Is there a gap in a qutrit chain with the moves 02 ↔ 20 and 12 ↔ 21?

Each site of an infinite chain has the states |0⟩, |1⟩, |2⟩, and H = Σhᵢ, where hᵢ acts on 2 consecutive sites as P₁ + P₂ + P₃, with orthogonal projectors on
P₁: 2|02⟩ + |20⟩
P₂: 2|12⟩ − |21⟩
P₃: the span of |10⟩, |11⟩
Bound Δ, the infimum of the positive spectrum over all finite defects and domain walls between zero-energy states.

All bounds are rounded outwards (lower ones down, upper ones up). The percentage after “at least” comes from the printed bounds, and is rounded down.

The moves conserve the counts N(1) and N(2). Up to period 3, the repeating patterns on which no term acts are 0 and 2.

Upper bounds. H maps a finite defect in such patterns only to other shapes and positions of it, and any positive level among these is at least Δ (z is the Bloch phase per step, tried at ±1). A search of hundreds of defects for low levels gave these examples:
- …000 1 000… cannot move. On it H = 1.
- …000 2 000… only hops, in steps of 1. On it 5H = 5 + 2z + 2z⁻¹. At z = −1 this is 1/5.

On 3 sites, h₁+h₂ splits the strings on which it acts into connected classes:
002 020 200 (and 3 more with this spectrum): [[4,2,0], [2,5,2], [0,2,1]]/5, eigenvalues 0, 3/5, 7/5
010 (and 3 more with this spectrum): 1
102 120 210 (and 1 more with this spectrum): [[9,2,0], [2,5,−2], [0,−2,6]]/5, eigenvalues 3/5, 7/5, 2
110 (and 1 more with this spectrum): 2

Lower bounds. Let εₘ be the least nonzero level of m consecutive terms with open ends. Terms more than 1 apart commute, so their products are ≥ 0, and ‖h‖ ≤ 1. Squaring the block and adding its translates, as Knabe did, then gives Δ ≥ (mεₘ − 1)/(m − 1). A semidefinite program also finds a γ for which H² − γH splits into positive m-term pieces and positive distant products, so Δ ≥ γ.
m | largest matrix | εₘ ≥ | in the class of | Knabe | unknowns in the program | γ | seconds
2 | 3 | 3/5 | 002 | 1/5 | 4 | 0.200000 | 0.04
3 | 6 | 0.4343 | 0002 | 0.151 | – | not run | 0.01
4 | 10 | 0.3527 | 00002 | 0.136 | – | not run | 0.04
5 | 20 | 0.3071 | 000002 | 0.133 | – | not run | 0.07
6 | 35 | 0.2792 | 0000002 | 0.135 | – | not run | 0.2
7 | 70 | 0.2608 | 00000002 | 0.1376 | – | not run | 0.5

A short certificate, checked exactly, is M = {h₁,h₂} + ΣᵢΣ_P aᵢ(P) Pᵢ ≥ 0, where h = ΣP:
projector | a₁, a₂ | 1 − Σa
P₁, P₂ | 2/5, 2/5 | 1/5
P₃ | 1/3, 7/15 | 1/5
The anticommutators have total weight 1 at distance 1, as in H², and farther terms commute and have products ≥ 0. So the translates of M add up to at most H² − (1/5)H, and Δ ≥ 1/5. On each class of connected states on which a term acts, M is
002 020 200 (and 3 more with this spectrum): [[8,12,4], [12,18,6], [4,6,2]]/25, eigenvalues 0 (×2), 28/25
010 (and 1 more with this spectrum): 7/15
100 (and 1 more with this spectrum): 1/3
102 120 210 (and 1 more with this spectrum): [[169,66,−12], [66,54,−48], [−12,−48,71]]/75, characteristic polynomial 5625x³ − 22050x² + 18155x − 234, eigenvalues 0.0131, 1.15, 2.75
110 (and 1 more with this spectrum): 14/5

The certificate meets the last defect's level, so Δ = 1/5 exactly. The level ε₇ exceeds Δ by at least 30%.